Is the ground state in a magnetic field rotationally symmetric?

(a) A particle in the plane has H = −∇² − BL + B²r²/4 + v, with L its angular momentum, B = 1 and v = r⁴/2 + 1/r². Let E(m) be its lowest energy with L = m. Without a field the ground state has m = 0. Prove or refute that it still has.
(b) As in (a), with B = 2.
(c) As in (a), with B = 4.

Bounds are rounded outwards (lower ones down, upper ones up). Differences and percentages come from the rounded numbers as printed.

(a) For ψ = rᵐe^(imθ)f(r) with m ≥ 0, f is a radial function in 2m + 2 dimensions with V = v + B²r²/4 − mB, and E(−m) = E(m) + 2mB.

For m = 0, V = r⁴/2 + r²/4 + 1/r². The state ψ = r e^(−ar²/2) has ⟨rⁿ⁺²⟩/⟨rⁿ⟩ = (n + 4)/(2a), and kinetic energy a. So ⟨H⟩ = a + 3/a² + 1/(2a) + a, which has a minimum near a = 1.50, and a = 3/2 gives E(0) ≤ 3/2 + 4/3 + 1/3 + 3/2 = 14/3 < 4.667.

For m = 1, V = r⁴/2 + r²/4 − 1 + 1/r². For real W(r), integrating ‖f′ + Wf‖² by parts gives H = A†A + U, with A = d/dr + W and U = V + div W − W², where div W = W′ + 3W/r (it is enough to treat f that vanish near r = 0). As A†A ≥ 0, E(1) ≥ inf U, and a number lies under U if the difference can be written with no negative term. With W = kr² + br + a/r, U = (1/2 − k²)r⁴ − 2bkr³ + (1/4 − b²)r² + (5k − 2ak)r − 2ab + 4b − 1 + (−a² + 2a + 1)/r², and inf U is largest near a = −0.337, b = 0.855 and k = 0.441. For W = 2r²/5 + 9r/10 − 7/(20r),
  div W = 2r + 18/5 − 7/(10r²) and W² = 4r⁴/25 + 18r³/25 + 81r²/100 − 7r/25 − 63/100 + 49/(400r²)
  U = 17r⁴/50 − 18r³/25 − 14r²/25 + 57r/25 + 323/100 + 71/(400r²)
  r²(U − 189/40) = 17r⁶/50 − 18r⁵/25 − 14r⁴/25 + 57r³/25 − 299r²/200 + 71/400 = (r − 4/3)²[(r − 3/4)²(17r²/50 + 209r/300 + 71/400) + 389r²/102400 + 309r/12800] + 1777r⁴/307200 + 179r³/34560 ≥ 0
so E(1) ≥ 189/40 = 4.725.

For m = 2 take W = 3r/2:
  div W = 9 and W² = 9r²/4
  U = r⁴/2 − 2r² + 7 + 1/r²
  r²(U − 273/50) = r⁶/2 − 2r⁴ + 77r²/50 + 1 = (r² − 11/5)²(r²/2 + 1/5) + 4/125 ≥ 0
Each further unit of m adds 2W/r − B = 2 to U, so E(m) ≥ 273/50 = 5.46 for all m ≥ 2. The claim is true here.

Uncertified, the levels for m = 0 to 2 are 4.6286, 4.8035 and 6.2947. The proved E(1) − E(0) ≥ 4.725 − 4.667 = 0.058 is 33% of the numerical difference.

(b) For m = 1, V = r⁴/2 + r² − 2 + 1/r². Take f = φ = r^(2/3) e^(−r²), so that f′/φ = 2/(3r) − 2r. Averaging over the normalized φ², ⟨rⁿ⁺²⟩/⟨rⁿ⟩ = (3n + 16)/12, so ⟨1/r²⟩ = 6/5, ⟨r²⟩ = 4/3 and ⟨r⁴⟩ = 22/9. Then
  kinetic = ⟨4r² − 8/3 + 4/(9r²)⟩ = 16/3 − 8/3 + 8/15 = 16/5
  potential = ⟨r⁴/2 + r² − 2 + 1/r²⟩ = 11/9 + 4/3 − 2 + 6/5 = 79/45
and E(1) ≤ 16/5 + 79/45 = 223/45 < 4.96.

For m = 0, V = r⁴/2 + r² + 1/r². For real W(r), integrating ‖ψ′ + Wψ‖² by parts gives H = A†A + U, with A = d/dr + W and U = V + div W − W², where div W = W′ + W/r (it is enough to treat ψ that vanish near r = 0). As A†A ≥ 0, E(0) ≥ inf U, and a number lies under U if the difference can be written with no negative term. With W = br + a/r, U = r⁴/2 + (1 − b²)r² + 2b − 2ab + (1 − a²)/r², and inf U is largest near a = −1.00 and b = 1.52. For W = 3r/2 − 1/r,
  div W = 3 and W² = 9r²/4 − 3 + 1/r²
  U = r⁴/2 − 5r²/4 + 6
  U − 167/32 = r⁴/2 − 5r²/4 + 25/32 = (1/2)(r² − 5/4)² ≥ 0
so E(0) ≥ 167/32 > 5.21.

So the claim is false. Uncertified, the levels for m = 0 to 3 are 5.590, 4.922, 5.702 and 7.032. The proved E(0) − E(1) ≥ 5.21 − 4.96 = 0.25 is 37% of the numerical difference.

(c) For m = 2, V = r⁴/2 + 4r² − 8 + 1/r². Take f = φ = r e^(−3r²/2), so that f′/φ = 1/r − 3r. Averaging over the normalized φ², ⟨rⁿ⁺²⟩/⟨rⁿ⟩ = (n + 8)/6, so ⟨1/r²⟩ = 1, ⟨r²⟩ = 4/3 and ⟨r⁴⟩ = 20/9. Then
  kinetic = ⟨9r² − 6 + 1/r²⟩ = 12 − 6 + 1 = 7
  potential = ⟨r⁴/2 + 4r² − 8 + 1/r²⟩ = 10/9 + 16/3 − 8 + 1 = −5/9
and E(2) ≤ 7 − 5/9 = 58/9 < 6.45.

For m = 0, V = r⁴/2 + 4r² + 1/r². With W = br + a/r, U = r⁴/2 + (4 − b²)r² + 2b − 2ab + (1 − a²)/r², and inf U is largest near a = −1.00 and b = 2.21. For W = 9r/4 − 1/r,
  div W = 9/2 and W² = 81r²/16 − 9/2 + 1/r²
  U = r⁴/2 − 17r²/16 + 9
  U − 42/5 = r⁴/2 − 17r²/16 + 3/5 = (1/2)(r² − 17/16)² + 91/2560 ≥ 0
so E(0) ≥ 42/5 = 8.4.

So the claim is false. Uncertified, the levels for m = 0 to 4 are 8.640, 6.522, 6.340, 6.769 and 7.495. The proved E(0) − E(2) ≥ 8.4 − 6.45 = 1.95 is 85% of the numerical difference.